Ising model on the checkerboard lattice, with J₁, J₂ and h

The infinite checkerboard lattice consists of the integer points (x, y) with x + y odd, with metric R² = x² + y². Only symmetries that also keep the grid of points with x and y both even count. Each site has a spin σ = ±1, and H = Σ J σᵢσⱼ − Σ h σᵢ, counting each pair once, with couplings labelled by symmetry class.

class | R² | example | pairs per site
1 | 2 | (1,0) to (0,1) | 2
2 | 4 | (−1,0) to (1,0) | 1

Bound the ground-state energy per site, E₀, for (J₁, J₂, h) = (2, 1, 8), (−1, 1, 1) and (2, 1, 1).

With spatial averages M = ⟨σ⟩ and C = ⟨σᵢσⱼ⟩, the energy per site is E = 2J₁C₁ + J₂C₂ − hM. An inequality that holds in every state of a small cluster can be averaged over all the cluster's symmetry images. That makes it a linear constraint on these moments in any configuration, periodic or not. Below, a, b, c, … are the values on a cluster's sites, in order, and brackets give the classes of their pairs. Each step adds a constraint that the last optimum violates, and minimizes E again. The steps were picked from a wider search, with the final certificate known.

For (2, 1, 8), E = −8M + 4C₁ + C₂. Term by term, E ≥ −13 at the moments (M, C₁, C₂) = (1, −1, −1).
On the pair a (1,0), b (0,1) [in class 1], L₁ = ⟨(1−a)(1−b)⟩ = 1 − 2M + C₁ ≥ 0. It was −2 at the last optimum; now linear programming gives E ≥ −5 at (1, 1, −1).
On (−1,0), (1,0) [in class 2], L₂ = ⟨(1−a)(1−b)⟩ = 1 − 2M + C₂ ≥ 0. It was −2, but (0, −1, −1) still reaches −5.
On the right triangle a (−1,0), b (1,0), c (0,1) [ac, bc in class 1; ab in 2], ⟨(a+b+c)²⟩ = 3 + 4C₁ + 2C₂ ≥ 1, as the sum is odd, so L₃ = 1 + 2C₁ + C₂ ≥ 0. It was −2; now E ≥ −13/3 at (1/3, −1/3, −1/3).
On the square a (0,−1), b (−1,0), c (1,0), d (0,1) [ab, ac, bd, cd in 1; ad, bc in 2], ⟨(a+b+c+d−1)²⟩ = 5 − 8M + 8C₁ + 4C₂ ≥ 1, so L₄ = 1 − 2M + 2C₁ + C₂ ≥ 0. It was −2/3; now E ≥ −4 at (1/2, 0, 0).
The certificate is E + 4 = 3L₁ + (1/2)L₂ + (1/2)L₄, in which no term is negative. From above, a search of periodic cells suggests σ = −1 only at (0,1), with periods (2,2), (2,−2) (4-site √2×√2 cell). Per cell 4 of 8 and 2 of 4 pairs are antiparallel, which matches the optimum, so E₀ = −4.
Relative to the ordering energy (a uniformly random configuration’s energy minus this one’s), 4, the gap went 225%, 25%, 25%, 8.3%, 0, and dropping one constraint reopens it to 75% (L₁), 25% (L₂) or 8.3% (L₄). For general couplings the multipliers are (h − 2J₂)/2 on L₁, (2J₂ + h − 4J₁)/4 on L₂ and (4J₁ + 2J₂ − h)/4 on L₄. Varying J₂ alone, the proof holds for 0 ≤ J₂ ≤ 4. Below 0 the structure is beaten by σ = −1 only where x ≡ 0 mod 2 (2-site cell), with moments (0, −1, 1).

For (−1, 1, 1), E = −M − 2C₁ + C₂. With L₁ to L₄, E ≥ −3 at (0, 1, −1).
On the sites of L₃, (a+b−c)² ≥ 1 gives L₅ = 1 − 2C₁ + C₂ ≥ 0. It was −2; now E ≥ −2 at (1, 1, 1).
The certificate is E + 2 = (1/2)L₂ + (1/2)L₅ + (1 − C₁). Take σ = +1 everywhere. Per cell 0 of 4 and 0 of 2 pairs are antiparallel, which matches the optimum, so E₀ = −2.
Relative to the ordering energy, 2, the gap went 50%, 0, and dropping one constraint reopens it to 50% (L₅). Dropping just L₂ costs nothing. As M = 1 − (1/2)L₂ + (1/2)L₅ − (1 − C₁), and M ≤ 1 always, any configuration within ε of E₀ has 1 − ε ≤ M ≤ 1.

For (2, 1, 1), E = −M + 4C₁ + C₂. With L₁ to L₅, E ≥ −3 at (0, −1, 1).
The certificate is E + 3 = (1/2)L₃ + (1/2)L₄ + 2(1 + C₁). Take σ = −1 only where x ≡ 0 mod 2 (2-site cell). Per cell 4 of 4 and 0 of 2 pairs are antiparallel, which matches the optimum, so E₀ = −3.
Relative to the ordering energy, 3, dropping one constraint reopens the gap to 33% (L₃). Dropping just L₄ costs nothing. For general couplings the multipliers are (2J₂ − h)/2 on L₃, h/2 on L₄ and 2J₁ − 2J₂ on (1 + C₁). Varying J₂ alone, the proof holds for 1/2 ≤ J₂ ≤ 2.

The searches whose results were kept took 0.3 s.